The quadrupole moment Θ_xx of cyclopropenethione from density matrices under an energy cap

Cyclopropenethione, C₃H₂S, is the planar ring C(S)–CH–CH, numbered 1 to 3 in that order, with S4 on C1. The ring atoms lie on a circle in the yz plane, with z pointing from its centre to C1 and numbers increasing from +z towards +y, and outside bonds are radial. Its bonds, and their symmetric copies, are C1–C2 = 1.43, C2–C3 = 1.34, C1–S4 = 1.62 and C–H = 1.09 Å. Ĥ is the Coulomb Hamiltonian of 4 π electrons (32 more are frozen) in 4 orbitals: π₁² π₂² of Hartree–Fock (RHF) in cc-pVDZ, and the 2 virtual π combinations closest to the STO-3G space. Its rounded integrals define a finite-basis problem, not the continuum one. Energies are in mEh, with totals counted from E(RHF) = −512.207 Eh. The Fock levels are π₁ −538, π₂ −335 (71% on S4), π₃ 221 (50% each on C2 and C3) and π₄ 227 (61% on C1). Percentages are uncertified weights of orbitals on atoms and, below, of vectors in excitations i → a of the RHF determinant (only the largest are listed).

ψ is the lowest of 12 ¹A₁ states (in C₂v), and A is the quadrupole moment Θ_xx, ½Σq(3x² − r²) over all charges q, about the centre of nuclear charge (in ea₀²). Operators are projected on these states. Enclose ⟨A⟩ in ψ by semidefinite programs over the 53 elements of the one- and two-electron density matrices, given the electron number N, the spin S and an upper bound U on the energy. Bounds are rounded outwards. Widths are taken from the printed bounds; other table entries, intermediate steps and diagnostics use unrounded values.

The one-electron matrix of A has the rounded eigenvalues −1.23, 1.63, 3.17, 3.95, and the nuclei and frozen electrons add −7.83. Filling the unrounded ones from either end with 2 pairs gives A₋ = −7.1 ≤ A ≤ A₊ = 6.5. Shell by shell, RHF gives −7.834 (nuclei and frozen electrons) + 2×1.109 (π₁) + 2×1.430 (π₂) ≈ −2.76. Every state has ⟨O†O⟩ ≥ 0 for O ~ aa (D), a†a† (Q) and a†a (G), and ⟨O†O + OO†⟩ ≥ 0 for aaa (T1) and a†aa (T2). For O ~ a†a that keep its spin and spatial symmetry, the eigenstate ψ also obeys 3 Brillouin equations ⟨[Ĥ, O]⟩ = 0 (B) and, being the lowest, stability, ⟨[O†, [Ĥ, O]]⟩ ≥ 0 (St). So ⟨A⟩ lies between the extremes of A over all density matrices that pass these tests and have ⟨Ĥ⟩ ≤ U; no gap is needed. With U = −30.83, from full CI, verified dual solutions give these intervals, whose widths are in units of 0.0736, the distance from RHF's −2.7564 to the uncertified true −2.6828:
conditions | largest block | seconds | energy ≥ | ⟨A⟩ | width
D and occupations ≤ 2 | 7 | 0.11 | −463 | [−6.1, 2.2] | 110
DQ | 7 | 0.17 | −38.7 | [−3.3, −2.1] | 16
DQG | 10 | 0.21 | −32.2 | [−2.93, −2.43] | 6.8
DQG + B | 10 | 0.23 | −32.2 | [−2.76, −2.60] | 2.2
DQG + T1 + T2 | 36 | 0.74 | −30.837 | [−2.699, −2.666] | 0.45
DQG + T1 + T2 + B | 36 | 0.73 | −30.837 | [−2.6876, −2.6779] | 0.13

B removes 68% of the DQG width. It cannot raise the energy bound, since the relaxed set is closed under orbital rotations. T1 and T2 take the distance from that bound to U from 1.37 to 0.007, for which a square-root law predicts a width of 0.5×√(0.007/1.37) ≈ 0.036; it is 0.033. Keeping occupations between 0 and 2, DQG + B gives [−2.84, −2.56] without D, [−2.84, −2.57] without Q and [−2.87, −2.55] without G.

On states of this N and S, with the squares O†O sorted by O's spin, the DQG certificates read, with rounded multipliers, A + 2.93 ⪰ 0.0897(U − Ĥ) + squares, whose mean in ψ includes 39% from triplet G, 28% from singlet Q and 20% from singlet G; and −2.43 − A ⪰ 0.0917(U − Ĥ) + squares, whose mean in ψ includes 32% from triplet G, 24% from singlet Q and 23% from singlet G. DQG's extreme one-electron density matrices (uncertified) differ most in:
element | of A | at the minimum | in ψ | at the maximum
π₁–π₄ | 1.86 | −0.058 | 0.008 | 0.068
π₂–π₄ | 0.35 | −0.075 | −0.070 | −0.057
π₃ | 3.95 | 0.046 | 0.047 | 0.058
π₁–π₂ | 1.16 | −0.006 | −0.011 | −0.015
The minimum has |⟨[Ĥ, O]⟩| = 78 for the rotation of π₁ into π₄, and a violated doublet T2 condition, led by a†(π₃) a(π₃) a(π₁). The maximum has |⟨[Ĥ, O]⟩| = 76 for the rotation of π₁ into π₄, and a violated doublet T2 condition, led by a†(π₃) a(π₃) a(π₁).

Looser caps give these intervals, beside the extremes over genuine states under the same cap:
cap U | all ¹A₁ states (uncertified) | DQG | DQG + B | DQG + B + St
none | – | [−7.1, 6.5] | [−5.6, 5.7] | [−4.3, 3.3]
0 (RHF) | [−3.8, −1.5] | [−3.9, −1.4] | [−3.07, −2.24] | [−3.07, −2.24]
−30.0 (CISD) | [−2.88, −2.49] | [−3.00, −2.36] | [−2.78, −2.58] | [−2.78, −2.58]
−30.83 (full CI) | [−2.699, −2.667] | [−2.93, −2.43] | [−2.76, −2.60] | [−2.76, −2.60]

Under the RHF and CISD caps, DQG + B gives a narrower interval than perfect knowledge of which density matrices belong to states would. With no cap, B and St leave 56% of DQG's interval, and B alone 83%. The RHF value, −2.75637, is first excluded by DQG + T1 + T2, and DQG + T1 + T2 + B proves that correlation in this space raises ⟨A⟩ by 0.0687 to 0.0785 ea₀². ⟨A⟩ is negative, as DQ is the first to prove.